Barta's bound for the Heisenberg model on a 10-site fragment of the simple cubic lattice

For 10 spins 1/2, H = Σ Sᵢ·Sⱼ over 12 bonds: 1–3, 1–6, 2–5, 2–8, 3–4, 3–9, 4–5, 5–10, 6–7, 6–9, 7–8, 8–10. Bound the lowest energy E with total Sᶻ = 1, and the step from E to the lowest energy with Sᶻ = 2.

Bounds are rounded outwards (lower ones down, upper ones up) unless marked “about”. Errors and the step's range come from the printed bounds.

Rotating the sublattice {3,5,6,8} by π about z (Marshall) makes every exchange element −1/2, so E ≥ min Hψ/ψ for any ψ > 0 on the 210 configurations with 4 spins down. By Lieb–Mattis the ground state has spin (6 − 4)/2 = 1, so E is its energy. If a counts antiparallel bonds, ψ = 1 has Hψ/ψ = 3 − a. As a is at most 12 and averages 12×2×4×6/(10×9) = 32/5, −9 ≤ E ≤ −3.400.

Take ψ = tᵃ with t = 1.37. Exchanging an antiparallel bond's spins adds −½t^(the change in a) to the diagonal energy. The worst configuration at each a:
a | configurations | down spins of the worst | Hψ/ψ
12 | 1 | {3,5,6,8} | −3 − ½(12t⁻³) ≥ −5.334
10 | 2 | {1,5,8,9} | −2 − ½(6t⁻¹ + 4t⁻³) ≥ −4.968
9 | 16 | {2,3,5,6} | −1.5 − ½(t³ + t + 2t⁻¹ + 5t⁻³) ≥ −5.173
8 | 31 | {1,3,5,7} | −1 − ½(3t + 4t⁻¹ + t⁻³) ≥ −4.710
7 | 48 | {1,2,5,9} | −0.5 − ½(t³ + 2t + 4t⁻¹) ≥ −4.616
6 | 54 | {1,2,5,6} | −½(2t³ + 4t) ≥ −5.312
5 | 36 | {1,2,3,4} | 0.5 − ½(2t³ + 2t + t⁻¹) ≥ −3.807
4 | 16 | {1,3,4,5} | 1 − ½(2t³ + 2t) ≥ −2.942
3 | 4 | {1,3,4,9} | 1.5 − ½(t³ + 2t) ≥ −1.156
2 | 2 | {1,3,6,9} | 2 − ½(2t³) ≥ −0.572
So E ≥ −5.334. Raising t worsens the row a = 6, and lowering it a = 12. Numerically, those values of a hold 7.9% and 31% of the true state's weight.

For comparison, H is the sum of the stars of 3 bonds around {3,5,6,8}, with the minima −(3 + 2)/4, so E ≥ −4×1.25 = −5.

The eigenvector certifies −4.80652 ≤ E ≤ −4.80651. Barta's and Rayleigh's bounds, each optimized, with parameters counted after symmetry and errors relative to that upper end:
  tᵃ (1 parameter): −5.325 (11%) and −4.578 (4.8%)
  a factor per bond and site (4 parameters): −5.031 (4.7%) and −4.635 (3.6%)
  + pairs at distance 2 (8 parameters): −5.001 (4.0%) and −4.753 (1.1%)
  + all pairs (10 parameters): −4.902 (2.0%) and −4.761 (0.95%)
Rayleigh's best t is about 1.581, and at its unrounded value Barta's bound is about −7.1.

With 3 spins down, such functions give [−3.621, −3.5605]. So by them alone the step lies between −3.621 + 4.761 = 1.14 and −3.5605 + 4.902 = 1.3415. That sector's eigenvector certifies [−3.56331, −3.56330], and the two eigenvectors narrow the difference to [1.2432, 1.24322].